Barta bounds for the 5dσ level of ArH¹⁸⁺ at R = 0.4

An electron in ℝ³ has H = −½Δ − 18/r_A − 1/r_B in atomic units, with A and B fixed 0.4 apart. With ξ = (r_A+r_B)/0.4 and η = (r_B−r_A)/0.4, 5dσ is f(ξ)g(η), where f has 2 nodes and g has 2 nodes. We enclose its energy E without any integral.

Bounds are rounded outwards (lower ones down, upper ones up). Gaps come from the printed bounds.

For E = −(25/2)p², 2r_Ar_B(H−E) acts on fg as the sum of
X = −(ξ²−1)∂² − 2ξ∂ + p²(ξ²−1) − 7.6ξ and Y = −(1−η²)∂² + 2η∂ + p²(1−η²) − 6.8η.
X's third eigenvalue α and Y's third β grow with p and cancel at 5dσ, so α + β ≥ 0 at some p proves E ≥ −(25/2)p². Barta's inequality, applied between the nodes, keeps them within the ranges of Xf/f and Yg/g for trial functions with the right numbers of nodes. These ratios have poles unless Xf and Yg vanish at the nodes.

From below, take p = 0.77, t = (ξ−1)/(ξ+1) in [0,1), and f = (ξ+1)^(3.936) e^(−0.77ξ)h(t). Then Xf/f has the term (1.54×4.936 − 7.6)ξ ≥ 0.00144, and the rest is −9.9974 − 15.4921t − [t(1−t)²h″ + (1 + 2.792t − 6.872t²)h′]/h. Put h = (t−0.4555)(t−0.7153)exp(∫v dt) with v ≈ 0.8759 − 0.3487t, which makes Xf vanish at 0.4555 and 0.7153. That makes the rest
−7.2799 − 1.0440t + 2.9638t² − 2.7631t³ + 0.8540t⁴ − 0.1216t⁵,
whose turning and end values are −7.2799 at t = 0, −7.3958 at 0.26, −7.3201 at 0.74 and −7.3908 at 1. Adding the ξ term's 0.00144, α ≥ −7.395.
Put g = (η+0.039)(η−0.803)exp(∫v dη) with v = ℓ + (η+0.039)(η−0.803)(0.032), where ℓ ≈ 1.1451 − 0.0896η has the least degree that makes Yg vanish at −0.039 and 0.803. Then Yg/g = 0.5929 − 6.8η − 0.5929η² − (1−η²)(1.1948 − 0.1971η + 0.0862η² − 0.0073η³ + 0.0010η⁴) + 2η(1.1441 − 0.1141η + 0.032η²) − (−8.0413 − 4.3154η + 0.4075η² − 0.128η³), the last bracket coming from differentiating the factor (η+0.039)(η−0.803). That is
7.4394 + 0.0006η − 0.1200η² + 0.0022η³ + 0.0852η⁴ − 0.0073η⁵ + 0.0010η⁶,
whose turning and end values are 7.4101 at η = −1, 7.3985 at −0.81, 7.4394 at 0.003, 7.3962 at 0.86 and 7.4012 at 1. So β ≥ 7.396, α + β ≥ 0.001, and E ≥ −(25/2)(0.77)² ≥ −7.412. Here and below, coefficients are shown rounded, but each step and value uses the exact ones.

From above, take p = 0.765, and f = (ξ+1)^(3.967) e^(−0.765ξ)h(t). Then Xf/f has the term (1.53×4.967 − 7.6)ξ ≤ −0.00049, and the rest is −10.0365 − 15.7371t − [t(1−t)²h″ + (1 + 2.874t − 6.934t²)h′]/h. Put h = (t−0.4624)(t−0.7185)exp(∫v dt) with v ≈ 0.9608 − 0.4814t, which makes Xf vanish at 0.4624 and 0.7185. That makes the rest
−7.4429 − 0.8191t + 3.2967t² − 3.9358t³ + 1.3885t⁴ − 0.2317t⁵,
whose turning and end values are −7.4429 at t = 0, −7.5051 at 0.17, −7.4349 at 0.57 and −7.7444 at 1. Adding the ξ term's −0.00049, α ≤ −7.435.
Put g = (η+0.04)(η−0.803)exp(∫v dη) with v = ℓ + (η+0.04)(η−0.803)(0.035), where ℓ ≈ 1.1428 − 0.0850η has the least degree that makes Yg vanish at −0.04 and 0.803. Then Yg/g = 0.5852 − 6.8η − 0.5852η² − (1−η²)(1.1917 − 0.1851η + 0.0924η² − 0.0078η³ + 0.0012η⁴) + 2η(1.1417 − 0.1117η + 0.035η²) − (−8.0274 − 4.3014η + 0.3934η² − 0.14η³)
= 7.4210 − 0.0302η − 0.1028η² + 0.0328η³ + 0.0912η⁴ − 0.0078η⁵ + 0.0012η⁶,
whose turning and end values are 7.4159 at η = −1, 7.4028 at −0.78, 7.4231 at −0.14, 7.3813 at 0.72 and 7.4052 at 1. So β ≤ 7.424, α + β ≤ −0.011, and E ≤ −(25/2)(0.765)² ≤ −7.315.

At p = 0.77, α's floor −7.395 becomes −8.15 with the node 0.4555 at 0.4455, −9.15 with the node 0.4555 at 0.4655, −14.81 with the node 0.7153 at 0.7053 and −9.62 with the node 0.7153 at 0.7253. At p = 0.77, β's floor 7.396 becomes 6.50 with the node −0.039 at −0.089, 6.52 with the node −0.039 at 0.011, 3.72 with the node 0.803 at 0.753, 3.52 with the node 0.803 at 0.853 and 7.33 without the coefficient 0.032. Without (ξ+1)^(3.936), Xf/f would fall like −6.06ξ and give no bound.

Tuning p, the nodes and the polynomials in the two exponents, of the listed degrees in t and η, gives these bounds on E. It starts from a fit to the finite-difference results below. The slack is how far the floors lie under α and β at the true p.
degrees | lower | upper | gap/(−E) | slack under α, β | time
2, 2 | −7.44 | −7.29 | 2.0% | 0.04, 0.05 | 80 ms
2, 3 | −7.405 | −7.330 | 1.0% | 0.04, 0.008 | 90 ms
3, 4 | −7.376 | −7.362 | 0.19% | 0.004, 0.001 | 90 ms
3, 5 | −7.375 | −7.363 | 0.16% | 0.004, 0.0003 | 80 ms
4, 6 | −7.3723 | −7.3708 | 0.020% | 0.001, 4×10⁻⁵ | 80 ms
5, 8 | −7.37155 | −7.37133 | 0.0030% | 0.0001, 1×10⁻⁶ | 0.1 s
6, 10 | −7.371488 | −7.371454 | 0.00046% | 3×10⁻⁵, <10⁻⁶ | 0.1 s

Finite differences, uncertified, give E ≈ −7.37147 and α = −β ≈ −7.406, with f vanishing at t ≈ 0.458 and 0.717 and g vanishing at η ≈ −0.039 and 0.803.